Ground-state bootstrap of a double well coupled to three harmonic modes

On the whole of ℝ⁴, with ħ = 1, H = ½(p_x² + p_y² + p_z² + p_w²) + V and
  V = 0.25(x² − 1)² + 2(y − x)² + 2(z − x²)² + w² + 0.25x²w².
Bound the ground energy E₀ on both sides.

Bounds, including derived ones, are rounded outwards (lower ones down, upper ones up). Widths, growth factors and percentages come from the printed numbers, and keep two significant digits.

Expanded, V = 2.25x⁴ + 0.25x²w² − 4x²z + 1.5x² − 4xy + 2y² + 2z² + w² + 0.25. The ground state is invariant under w → −w and (x, y) → (−x, −y). The partial derivatives of V are
  V_x = 9x³ + 0.5xw² − 8xz + 3x − 4y
  V_y = −4x + 4y
  V_z = −4x² + 4z
  V_w = 0.5x²w + 2w
Stationarity, ⟨[H, O]⟩ = 0, gives
  O = xp_x: ⟨p_x²⟩ = 9⟨x⁴⟩ + 0.5⟨x²w²⟩ − 8⟨x²z⟩ + 3⟨x²⟩ − 4⟨xy⟩
  O = yp_y: ⟨p_y²⟩ = −4⟨xy⟩ + 4⟨y²⟩
  O = zp_z: ⟨p_z²⟩ = −4⟨x²z⟩ + 4⟨z²⟩
  O = wp_w: ⟨p_w²⟩ = 0.5⟨x²w²⟩ + 2⟨w²⟩
  O = p_z: −4⟨x²⟩ + 4⟨z⟩ = 0
  O = xp_y − yp_x: −9⟨x³y⟩ − 0.5⟨xyw²⟩ + 8⟨xyz⟩ − 4⟨x²⟩ + ⟨xy⟩ + 4⟨y²⟩ = 0
So E₀ = ⟨ε⟩, with ε = 6.75x⁴ + 0.75x²w² − 10x²z + 3x² − 8xy + 4y² + 4z² + 2w² + 0.25.

Every state has ⟨O†O⟩ ≥ 0, and the ground state also has ⟨O†[H, O]⟩ ≥ 0, as O cannot lower its energy. For O = ∂_x + W, with a polynomial W, these are ⟨P⟩ ≥ 0 and ⟨N⟩ ≥ 0, where
  P = xV_x + W² − W_x, N = ½V_xx − 2WV_x + 0.5|∇W|², and likewise in the other variables.

From below:
  O = ∂_x + 1.6x − 1.3y: P₁ = 9x⁴ + 0.5x²w² − 8x²z + 5.56x² − 8.16xy + 1.69y² − 1.6
  O = ∂_y − 1.3x + 1.5y: P₂ = 1.69x² − 7.9xy + 6.25y² − 1.5
  O = ∂_z + 2z − 2x²: P₃ = 4x⁴ − 12x²z + 8z² − 2
  O = ∂_w + 1.4w: P₄ = 0.5x²w² + 3.96w² − 1.4
  ε − 0.5P₁ − 0.5P₂ − 0.5P₃ − 0.5P₄ = 0.25x⁴ + 0.25x²w² − 0.625x² + 0.03xy + 0.03y² + 0.02w² + 3.5
This equals 3.08 + 0.02w² + 0.25x²w² + Σ vᵀGv, where the positive pivots of G's Gaussian elimination show that it is a sum of squares:
  v = (x², 1), G = [0.25, −0.317; −0.317, 0.42], pivots ≈ 0.25, 0.018
  v = (y, x), G = [0.03, 0.015; 0.015, 0.009], pivots ≈ 0.030, 0.0015
Hence E₀ ≥ 3.08.

Give weight 1 to x and w and weight 2 to y, z and each momentum. Both conditions, for all O up to a total weight, and stationarity, for products of two such O, form a semidefinite program in the moments. Its least and greatest ⟨H⟩ bound E₀, and its duals are checked exactly. The width between the bounds is relative to the zero-point energy, E₀ − min V ≈ 3.77.

constraints | free moments | lower | upper | width | seconds
⟨V⟩ with position moments only | 11 | 0 | none | — | 0.1
weight 2, without ⟨O†[H, O]⟩ ≥ 0 | 10 | 3.18 | none | — | 0.1
weight 2 (12 operators) | 10 | 3.18 | 5.18 | 0.53 | 0.2
weight 3 (28 operators) | 34 | 3.7614 | 3.866 | 0.028 | 0.4
weight 4 (72 operators) | 86 | 3.77030 | 3.77070 | 1.1×10⁻⁴ | 4
weight 5 (144 operators) | 222 | 3.7704585 | 3.7704667 | 2.2×10⁻⁶ | 47

Trial states give E₀ ≤ 4.08 (Hartree product) and E₀ ≤ 3.7704635 (20 oscillator states a variable). The bootstrap's upper bound passes the first at weight 3.

With constraints left out at weight 4, each bound's distance from the opposite end of the best interval, [3.7704585, 3.7704635], grows by the factor in brackets:

restriction | lower | upper
momenta appear in no product | 3.733 (×230) | 4.64 (×3600)
⟨O†O⟩ only to weight 3 | 3.7690 (×9.0) | 3.7725 (×8.5)
no O of weight 4 acts on x | 3.7665 (×24) | 3.795 (×100)
no O of weight 4 acts on y | 3.76976 (×4.3) | 3.7730 (×11)
no O of weight 4 acts on z | 3.7693 (×7.1) | 3.7768 (×26)

The same constraints bound other means. The further columns are uncertified.

mean of | certified at weight 4 | a loose optimum at weight 2, without ⟨O†[H, O]⟩ ≥ 0 | Hartree product state
z | [0.31642, 0.31721] | 1.12 | 0.20
x² | [0.31642, 0.31721] | 1.12 | 0.20
y² | [0.40912, 0.40982] | 1.14 | 0.25
z² | [0.39830, 0.39858] | 1.50 | 0.29
w² | [0.34074, 0.34078] | 0.35 | 0.35
xy | [0.19308, 0.19382] | 0.95 | 0 within 10⁻⁴
z²w² | [0.13369, 0.13380] | not fixed | 0.100
y²w² | [0.13767, 0.13791] | not fixed | 0.086
x⁴ | [0.26464, 0.26491] | 1.25 | 0.11

The variance of x is at least 0.316, so the dipole sum rule makes its polarizability at least 4 × 0.316² ≥ 0.399. A Gaussian with variances 0.19, 0.25, 0.25 and 0.35, centred at (0, 0, 0.19, 0), gives E₀ ≤ 4.089, above the best upper bound by 8.4% of the zero-point energy. The harmonic approximation min V + ½Σω, with min V ≈ 0 and ω ≈ 0.56, 1.58, 2, 5.07, gives 4.605, which is provably too high.